Ground-state phase diagram of the Ising model on the 1/5-depleted square lattice

The infinite 1/5-depleted square lattice consists of the integer points (x, y) with x + 2y not divisible by 5, with metric R² = x² + y². Each site has a spin σ = ±1, and H = Σ J σᵢσⱼ, counting each pair once, with couplings labelled by symmetry class.

class | R² | example | pairs per site
1 | 1 | (1,0) to (2,0) | 1
1′ | 1 | (0,1) to (1,1) | 1/2
3′ | 4 | (−1,0) to (1,0), no site at its midpoint | 1/2

Bound the ground-state energy per site, E₀, for all real J₁, J₁′ and J₃′.

With spatial averages C = ⟨σᵢσⱼ⟩, the energy per site is E = J₁C₁ + (1/2)J₁′C₁′ + (1/2)J₃′C₃′. An inequality that holds in every state of a small cluster can be averaged over all the cluster's symmetry images. That makes it a linear constraint on these moments in any configuration, periodic or not. Below, a, b, c, … are the values on a cluster's sites, in order, and brackets give the classes of their pairs.

On the 5-site cluster a (1,0), b (1,1), c (0,1), d (−1,1), e (−1,0) [ab, cd in class 1; bc, de in 1′; ea in 3′], one of a = b, b = c, c = d, d = e, e ≠ a must fail. Their failure rates obey 2(1 − C₁)/2 + 2(1 − C₁′)/2 + (1 + C₃′)/2 ≥ 1, or L₁ = 3 − 2C₁ − 2C₁′ + C₃′ ≥ 0.
On the sites of L₁, one of a = b, b ≠ c, c = d, d ≠ e, e ≠ a must fail. Their failure rates obey 2(1 − C₁)/2 + 2(1 + C₁′)/2 + (1 + C₃′)/2 ≥ 1, or L₂ = 3 − 2C₁ + 2C₁′ + C₃′ ≥ 0.
On the 5-site cluster a (−1,0), b (−1,1), c (0,1), d (1,1), e (1,0) [bc, de in 1; ab, cd in 1′; ea in 3′], one of a = b, b ≠ c, c = d, d ≠ e, e ≠ a must fail. Their failure rates obey 2(1 − C₁′)/2 + 2(1 + C₁)/2 + (1 + C₃′)/2 ≥ 1, or L₃ = 3 + 2C₁ − 2C₁′ + C₃′ ≥ 0.
On a (0,1), b (−1,1), c (−1,0), d (1,0), e (1,1) [ab, de in 1; bc, ea in 1′; cd in 3′], one of a ≠ b, b ≠ c, c ≠ d, d ≠ e, e ≠ a must fail. Their failure rates obey 2(1 + C₁)/2 + 2(1 + C₁′)/2 + (1 + C₃′)/2 ≥ 1, or L₄ = 3 + 2C₁ + 2C₁′ + C₃′ ≥ 0.

These, with the obvious 1 + C₁ ≥ 0, 1 − C₁ ≥ 0, 1 + C₁′ ≥ 0, 1 − C₁′ ≥ 0, 1 + C₃′ ≥ 0 and 1 − C₃′ ≥ 0, enclose a polytope with 8 vertices. As E is linear, its least value at a vertex bounds E₀ from below.

vertex | k with Lₖ = 0 | C₁ | C₁′ | C₃′ | E
I | 1 | 1 | 1 | 1 | (2J₁ + J₁′ + J₃′)/2
II | 2, 4 | 0 | −1 | −1 | (−J₁′ − J₃′)/2
III | 3 | −1 | 1 | 1 | (J₁′ + J₃′ − 2J₁)/2
IV | 1, 2 | 1 | 0 | −1 | (2J₁ − J₃′)/2
V | 2 | 1 | −1 | 1 | (2J₁ − J₁′ + J₃′)/2
VI | 1, 3 | 0 | 1 | −1 | (J₁′ − J₃′)/2
VII | 3, 4 | −1 | 0 | −1 | (−2J₁ − J₃′)/2
VIII | 4 | −1 | −1 | 1 | (J₃′ − 2J₁ − J₁′)/2

Periodic structures realize these:
I: σ = +1 everywhere.
II: σ = −1 only where 2x − y ≡ 1, 3 mod 5 (4-site cell).
III: σ = −1 only where 2x − y ≡ 2, 3 mod 5 (4-site cell).
IV: σ = −1 only where 2x − y ≡ 1, 2, 3, 4 mod 10 (8-site cell).
V: σ = −1 only where 3x + y ≡ 1, 2, 8, 9 mod 10 (8-site cell).
VI: σ = −1 only where 3x + y ≡ 1, 2, 3, 4 mod 10 (8-site cell).
VII: σ = −1 only where 2x − y ≡ 1, 4, 7, 8 mod 10 (8-site cell).
VIII: σ = −1 only where x + y ≡ 0 mod 2 (8-site cell).

As all 8 are realized, the bound is always exact. A realized vertex is a ground state wherever no adjacent vertex (in brackets) is lower, for example:
II: 2J₁ + J₁′ ≥ 0 (IV), J₁ + J₃′ ≥ 0 (V), J₁′ ≥ 2J₁ (VII), J₃′ ≥ J₁ (VIII).
III: J₁ ≥ 0 (I), J₁ ≥ J₃′ (VI), J₁′ + 2J₃′ ≤ 0 (VII), J₁′ ≤ 0 (VIII).
IV: J₁′ + 2J₃′ ≥ 0 (I), 2J₁ + J₁′ ≤ 0 (II), 2J₃′ ≥ J₁′ (V), J₁′ ≥ 2J₁ (VI).
V: J₁′ ≥ 0 (I), J₁ + J₃′ ≤ 0 (II), J₁′ ≥ 2J₃′ (IV), J₁ ≤ 0 (VIII).
VI: J₁ + J₃′ ≥ 0 (I), J₃′ ≥ J₁ (III), 2J₁ ≥ J₁′ (IV), 2J₁ + J₁′ ≤ 0 (VII).
VII: 2J₁ ≥ J₁′ (II), J₁′ + 2J₃′ ≥ 0 (III), 2J₁ + J₁′ ≥ 0 (VI), 2J₃′ ≥ J₁′ (VIII).
VIII: J₁ ≥ J₃′ (II), J₁′ ≥ 0 (III), J₁ ≥ 0 (V), J₁′ ≥ 2J₃′ (VII).

The last table starts from the box in which each moment has its own range, and admits the Lₖ by cluster size. It counts the region's vertices and those that a structure realizes. The searches whose results were kept took 0.2 s.

inequalities | vertices | realized | relative volume
none | 8 | 4 | 1.20
up to 5 sites | 8 | 8 | 1.00